Enclosing the natural occupation numbers of triplet AlN

AlN has a bond of 1.79 Å, with z pointing from Al to N. Ĥ is the Coulomb Hamiltonian of 8 electrons (12 more are frozen) in 8 orbitals: 5σ² 2π³ 6σ² 7σ¹ of Hartree–Fock (ROHF) in cc-pVTZ, and the 3 virtual combinations closest to the STO-3G space. Its rounded integrals define a finite-basis problem, not the continuum one. Energies are in mEh, with totals counted from E(ROHF) = −296.290 Eh. The spin-averaged Fock levels are 5σ −974 (86% on N), 2π −402/−179, 6σ −372 (92% on Al), 7σ −200 (87% on N), 3π 277/279 and 8σ 559 (80% on Al). Percentages are uncertified weights of orbitals on atoms and, below, of vectors in excitations i → a of the ROHF determinant (only the largest are listed).

ψ is the lowest of 592 ³B₂ states (in C₂v), and n₁ ≥ … ≥ n₈ are the eigenvalues of its spin-summed one-electron density matrix. Given sharp floors L under its energy and β under the next level, bound them from the energies E and occupations of trial states φ: configuration interaction truncated by excitation rank. Bounds are rounded outwards. Widths are taken from the printed bounds; other table entries, intermediate steps and diagnostics use unrounded values.

As an exception, sums of occupations come from their rounded bounds. The margin (±) from Weyl's inequality is rounded up.

The second ³B₂ level (68% 6σ → 7σ), rounded down, is β = 85. A verified Cholesky factorization of Ĥ − β plus a rank-one term proves that only ψ lies below it (this step needs the whole matrix, and is not timed below). A converged Temple bound gives L ≈ −40.1112. By Eckart, the angle between φ and ψ has sin²θ ≤ (E − L)/(β − L). Half of any orbital's occupation is a probability, sin²α, and no measurement separates two states by more than their angle, so α moves by at most θ. By min–max this holds for each n_k.

CISDT lies 0.39982 above L, so θ ≤ arcsin √(0.39982/125.111) ≈ 0.05657. Its n₆ = 0.0362 has α = 0.1349, so ψ's lies between 2 sin²(0.1349 − θ) and 2 sin²(0.1349 + θ), in [0.012, 0.073]. Its n₃ = 1.9464 has α = 1.4063, so ψ's lies between 2 sin²(1.4063 − θ) and 2 sin²(1.4063 + θ), in [1.903, 1.977]. Weyl's inequality with the trace distance gives only n₆ = 0.0362 ± 0.114, which does not even prove it positive. The last column divides by the uncertified true n₆ = 0.0372.
φ | dimension | ms to find φ | E − L | θ ≤ | true θ (uncertified) | n₃ of φ | of ψ | n₆ of φ | of ψ | width/n₆
ROHF | 1 | <0.1 | 40.1 | 0.602 | 0.29 | 2 | [1.358, 2] | 0 | [0, 0.642] | 17
CIS | 14 | 0.3 | 36.1 | 0.568 | 0.26 | 1.9953 | [1.332, 2] | 0.0052 | [0, 0.672] | 18
CISD | 91 | 0.9 | 2.04 | 0.128 | 0.045 | 1.9496 | [1.839, 1.999] | 0.0319 | [0, 0.127] | 3.4
CISDT | 288 | 6 | 0.400 | 0.0566 | 0.015 | 1.9464 | [1.903, 1.977] | 0.0362 | [0.012, 0.073] | 1.6
CISDTQ | 502 | 23 | 0.0144 | 0.0108 | 0.0021 | 1.9450 | [1.937, 1.952] | 0.0371 | [0.031, 0.044] | 0.35

With CISDTQ's θ ≤ 0.0108:
occupation | φ's natural orbital | in φ | α | in ψ
n₁ | 100% 5σ | 1.9932 | 1.5125 | [1.9904, 1.9955]
n₂ | 100% 2π | 1.9747 | 1.4580 | [1.9696, 1.9793]
n₃ | 97% 6σ | 1.9450 | 1.4042 | [1.937, 1.952]
n₄ | 97% 7σ | 1.0147 | 0.7927 | [0.993, 1.037]
n₅ | 100% 2π | 0.9955 | 0.7831 | [0.974, 1.017]
n₆ | 100% 3π | 0.0371 | 0.1367 | [0.031, 0.044]
n₇ | 100% 3π | 0.0244 | 0.1106 | [0.0198, 0.0293]
n₈ | 100% 8σ | 0.0155 | 0.0880 | [0.0119, 0.0195]

The weak occupations, from n₆ on, add up to [0.062, 0.093], while 8 less the others gives [0.01, 0.14]. Between 0.02 and 1.98, a common rule for choosing active orbitals, lie n₂ to n₆, and n₇ remains undecided. Lowering L by 0.1 would widen n₆ to [0.022, 0.056], by 1 to [0.004, 0.101] and by 10 to [0, 0.322].

Varying Al–N, with new orbitals, CISDTQ gives:
Al–N | E − L | β − L | θ ≤ | n₃ of φ | of ψ | n₆ of φ | of ψ
1.60 Å | 0.0184 | 111 | 0.0129 | 1.9468 (6σ) | [1.938, 1.955] | 0.0368 (3π) | [0.030, 0.044]
1.79 Å | 0.0144 | 125 | 0.0108 | 1.9450 (6σ) | [1.937, 1.952] | 0.0371 (3π) | [0.031, 0.044]
2.10 Å | 0.00921 | 150 | 0.00783 | 1.9438 (6σ) | [1.938, 1.949] | 0.0353 (3π) | [0.0313, 0.0396]
2.40 Å | 0.00670 | 170 | 0.00629 | 1.9420 (6σ) | [1.9376, 1.9462] | 0.0335 (3π) | [0.0303, 0.0369]
2.90 Å | 0.00468 | 179 | 0.00512 | 1.9377 (6σ) | [1.9341, 1.9413] | 0.0322 (3π) | [0.0297, 0.0349]